The best order of 6 unequal screened charges in a linear harmonic trap

6 classical particles move on the x axis: 1 of kind A (charge q = 2, trap energy x²), 2 of kind B (charge q = 3, trap energy 1.5x²), 2 of kind C (charge q = 6, trap energy 3x²) and 1 of kind D (charge q = 9, trap energy 4.5x²). A pair at distance r adds qq′ exp(−r)/r. Find the order in the ground state, and enclose its energy E₀.

Bounds, including the cost of other orders, are rounded outwards (lower ones down, upper ones up), and the closest rival's energy down and its slack up. Percentages come from the printed bounds.

Clusters first. Write each trap energy as kx²/2. The k total 29, so Lagrange's identity bounds the trap energy below by Σ_pairs kk′r²/58, and each pair can be minimized alone.
pair | number | energy | best r | minimum
AB | 2 | (3/29)r² + 6 exp(−r)/r | 2.183 | 0.8027
AC | 2 | (6/29)r² + 12 exp(−r)/r | 2.183 | 1.6055
AD | 1 | (9/29)r² + 18 exp(−r)/r | 2.183 | 2.4082
BB | 1 | (9/58)r² + 9 exp(−r)/r | 2.183 | 1.2041
BC | 4 | (9/29)r² + 18 exp(−r)/r | 2.183 | 2.4082
BD | 2 | (27/58)r² + 27 exp(−r)/r | 2.183 | 3.6124
CC | 1 | (18/29)r² + 36 exp(−r)/r | 2.183 | 4.8165
CD | 2 | (27/29)r² + 54 exp(−r)/r | 2.183 | 7.2247
So E₀ ≥ 44.55. The sum of a triple's three such pair energies has the minimum (certified as below) ABB 3.591 (×1), ACB 5.750 (×4), ADB 7.825 (×2), ACC 9.714 (×1), ADC 13.091 (×2), BCB 7.365 (×2), BDB 9.887 (×1), BCC 12.064 (×2), BDC 15.944 (×4), CDC 24.265 (×1). Each pair lies in 4 triples, and dividing the total by 4 gives E₀ ≥ 53.73. The 15 clusters of 4, divided by 6, give 62.63. The 6 clusters of 5, divided by 4, give 70.27.

In a fixed order each pair energy is convex in x′ − x, so it lies above its tangent at trial positions, a constant force qq′ e⁻ʳ(1 + r)/r². The particles then decouple. With G the net force on one from the others, minimizing kx²/2 − Gx gives E ≥ E_trial − Σ (kx − G)²/(2k) for that whole order. Take ABCDCB at −3.21, −2.26, −1.16, 0.21, 1.62, 2.86. For each later particle, a row gives the distance, the pair energy and the force on that particle.
A₁ | 0.95, 2.442575, 5.014 | 2.05, 0.75357, 1.121 | 3.42, 0.172171, 0.223 | 4.83, 0.019842, 0.024 | 6.07, 0.002285, 0.003
B₂ | 1.1, 5.446981, 10.399 | 2.47, 0.924612, 1.299 | 3.88, 0.095803, 0.12 | 5.12, 0.010505, 0.013
C₃ | 1.37, 10.015895, 17.327 | 2.78, 0.803376, 1.092 | 4.02, 0.080386, 0.1
D₄ | 1.41, 9.350168, 15.981 | 2.65, 0.719843, 0.991
C₅ | 1.24, 4.200739, 7.588
particle | G | kx | slack
A₁ | −6.385 | −6.42 | 0.00031
B₂ | −6.817 | −6.78 | 0.00023
C₃ | −6.999 | −6.96 | 0.00013
D₄ | 1.877 | 1.89 | 9.4×10⁻⁶
C₅ | 9.629 | 9.72 | 0.00069
B₆ | 8.695 | 8.58 | 0.0022
The rows' pair energies sum to 3.390443 + 6.477901 + 10.899657 + 10.070011 + 4.200739, and the trap adds 42.343350. The minimum for ABCDCB is therefore in [77.3785, 77.3822].

trial for ABCDCB | lower | upper | gap/E₀
equal spacing 1.2 from −3.3, matched to the equilibrium | 55 | 80 | 32%
equilibrium rounded to 0.1 | 76.63 | 77.46 | 1.1%
equilibrium rounded to 0.01 | 77.3785 | 77.3822 | 0.0048%
equilibrium rounded to 0.001 | 77.38141 | 77.38171 | 0.00039%
Measured from the final upper bound, the cluster bounds leave 42%, 31%, 19% and 9.2%.

The closest rival, ACDCBB, taken at −3.05, −1.84, −0.4, 0.96, 2.02, 3, has the unbalanced forces −0.042, 0.166, −0.114, −0.09, −0.056, 0.055, so it can't go below its energy less its slack, 77.785 − 0.006 = 77.779. Certifying all 90 orders (up to reflection) at their equilibria, in interval arithmetic, took 0.1 s. The table has the lowest 14 and the highest two.
rank | order | spacings | E, at least
1 | ABCDCB | 0.95, 1.10, 1.37, 1.41, 1.25 | 77.38169
2 | ACDCBB | 1.21, 1.44, 1.36, 1.06, 0.98 | 77.784
3 | ABDCCB | 0.96, 1.27, 1.35, 1.24, 1.24 | 77.801
4 | ACCDBB | 1.21, 1.26, 1.35, 1.23, 0.99 | 77.910
5 | BACDCB | 0.87, 0.98, 1.37, 1.41, 1.25 | 77.922
6 | BADCCB | 0.89, 1.14, 1.35, 1.24, 1.24 | 78.299
7 | ABCCDB | 0.94, 1.09, 1.20, 1.37, 1.43 | 78.48
8 | ACBDCB | 1.20, 1.03, 1.13, 1.41, 1.24 | 78.48
9 | ACDBCB | 1.21, 1.43, 1.12, 1.01, 1.23 | 78.66
10 | BCADCB | 1.23, 0.91, 1.02, 1.40, 1.24 | 78.83
11 | BACCDB | 0.87, 0.97, 1.20, 1.37, 1.43 | 79.03
12 | ADCCBB | 1.40, 1.38, 1.19, 1.05, 0.98 | 79.20
13 | ABCDBC | 0.95, 1.10, 1.37, 1.16, 1.09 | 79.25
14 | ABBDCC | 0.93, 0.87, 1.16, 1.36, 1.34 | 79.31
89 | CCABBD | 1.30, 0.83, 0.64, 0.74, 1.14 | 87.29
90 | CCBABD | 1.31, 0.93, 0.63, 0.65, 1.14 | 87.36
The first equilibrium's energy is at most 77.38170. So 77.38169 ≤ E₀ ≤ 77.38170, and the ground state is ABCDCB. Any inequivalent order costs at least 0.40 more, about 0.52% of E₀.